Two qubits with YY coupling, and one mode with bond coupling

With Pauli matrices X, Y, Z and an untruncated oscillator a, in units of a's quantum,
H = 0.5Z₁ + Z₂ + 0.25Y₁Y₂ + a†a + Y₁Y₂(a + a†).
Bound the ground energy E from below, by sums of squares and by constraints on the ground state's moments.

Bounds are rounded outwards (lower ones down, upper ones up). Gaps and percentages come from the printed numbers, unless stated otherwise.

H is real and commutes with Z₁Z₂. A Ritz state with up to 10 quanta gives E ≤ −1.87900897, which is S ≈ 0.358 below the uncoupled level at −1.521. Dropping the square A†A with A = Y₁Y₂ + a leaves −1 + 0.5Z₁ + Z₂ + 0.25Y₁Y₂, so E ≥ −2.5207, a gap of 1.8 S.

Any other squares A†A may be dropped too, if what remains acts on the qubits alone. Letting A combine a, a† and qubit operators of the same symmetry gives −1.9344, closing 91% of that gap. Further terms in A, the best pair first, with the runners-up in brackets:
Z₂a and Z₂a†: −1.8974, 97% closed (in their place, the pair with Z₁a would reach about −1.8974 and that with Y₁Y₂a −1.9152).
X₁X₂a and X₁X₂a†: −1.8851, 99% closed (in their place, the pair with iX₁Y₂a would reach about −1.8851 and that with iY₁X₂a −1.8851).

Pruned and rounded, such a certificate is H = R + Σ Qᵢⱼvᵢ†vⱼ, with Q positive semidefinite and given by its lower triangle:
v = (Z₂, X₁X₂, iY₁X₂, Y₁Y₂, a, a†, Z₂a, Z₂a†),
Q = [0.063; 0.072, 0.129; −0.125, −0.251, 0.996; −0.032, −0.054, 0.536, 0.53; 0.051, 0.068, 0.055, 0.309, 0.372; −0.051, −0.068, 0.167, 0.075, −0.018, 0.049; −0.039, 0.053, −0.473, −0.181, 0.038, −0.009, 0.548; 0.039, 0.053, −0.143, −0.069, 0.009, −0.038, 0.018, 0.031].
Expanding reproduces H's terms with oscillators, here up to adjoints:
Y₁Y₂a: 0.473 + 0.143 + 0.309 + 0.075 = 1
a†a: 0.372 + 0.049 + 0.548 + 0.031 = 1
a: −0.039 + 0.039 = 0
Z₂a: 0.051 − 0.051 = 0
X₁X₂a: 0.068 − 0.068 = 0
iX₁Y₂a: −0.053 + 0.053 = 0
iY₁X₂a: −0.055 + 0.167 − 0.181 + 0.069 = 0
a²: −0.018 + 0.018 = 0
Z₂a²: 0.009 − 0.009 = 0
Z₂a†a: 2·0.038 − 2·0.038 = 0
What remains is R = −1.798 − 0.002Z₁ + 0.004Z₂ − 0.108Z₁Z₂, whose lowest eigenvalue gives E ≥ −1.908. This short version closes 95% of the first gap.

Allowing every A that is linear in the oscillator is the same as minimizing ⟨H⟩ over moments of degree 2 with all ⟨A†A⟩ ≥ 0, and gives −1.8851. An eigenstate also has ⟨[H, O]⟩ = 0, which that optimum violates. Of the most violated cases, these four gain most, with shares from unrounded bounds:
[H, Y₁Y₂a] = −1 − iX₁Y₂a − 2iY₁X₂a − Y₁Y₂a has the mean 0.029. Imposed alone, it closes 6.7% of what is left.
[H, X₁X₂a] = Z₁Z₂ − X₁X₂a + 2iX₁Y₂a + iY₁X₂a has the mean −0.029. Imposed alone, it closes 6.7% of what is left.
[H, Z₂a] = iY₁X₂ − Z₂a + 0.5iY₁X₂a + 2i(Y₁X₂a² + Y₁X₂a†a) has the mean 0.039. Imposed alone, it closes 6.3% of what is left.
[H, Z₁a] = iX₁Y₂ − Z₁a + 0.5iX₁Y₂a + 2i(X₁Y₂a² + X₁Y₂a†a) has the mean 0.039. Imposed alone, it closes 6.3% of what is left.
A ground state has ⟨O†[H, O]⟩ ≥ 0 as well, since O cannot lower its energy. One case limits the fourth moment:
O = a²: ⟨2Y₁Y₂a†²a + 2a†²a²⟩ ≤ 0.

In the table O runs over the products whose commutator fits the degree, and ⟨Oᵢ†[H, Oⱼ]⟩ is a positive matrix.
constraints | moments | lower bound | gap/S | time
degree 2: squares | 27 | −1.8851 | 0.017 | 20 ms
and [H, O] | 27 | −1.8810 | 0.0056 | 20 ms
and O†[H, O] | 27 | −1.8810 | 0.0056 | 50 ms
degree 4: squares alone | 65 | −1.8851 | 0.017 | 60 ms
and O†[H, O] for O = a² | 65 | −1.87939 | 0.0011 | 40 ms
and [H, O] | 65 | −1.87919 | 5.1e-4 | 40 ms
and O†[H, O] | 65 | −1.87900983* | 2.4e-6 | 0.1 s
*Proved, but the solver was too inaccurate to tell whether these constraints give more.
Squares of degree 4 alone gain nothing, as their quartic terms cannot cancel. The solver's residuals are bounded with the ground state's ‖aᵏψ‖ ≤ 1, which follows from taking those powers for O. Maximizing ⟨H⟩ under the last row's constraints gives E ≤ −1.8790082 with no trial state.

With ⟨H⟩ held below the Ritz bound, the sixth row encloses these moments of the equal mixture of ground states:
moment | first row's optimum (uncertified) | proved
⟨Z₁⟩ | −0.748 | [−0.7535, −0.7529]
⟨Z₂⟩ | −0.748 | [−0.7535, −0.7529]
⟨Y₁Y₂⟩ | −0.438 | [−0.464, −0.462]
⟨Y₁Y₂a⟩ | −0.509 | [−0.4915, −0.4906]
⟨a²⟩ | 0.509 | [0.4906, 0.4915]
⟨a†a⟩ | 0.364 | [0.347, 0.350]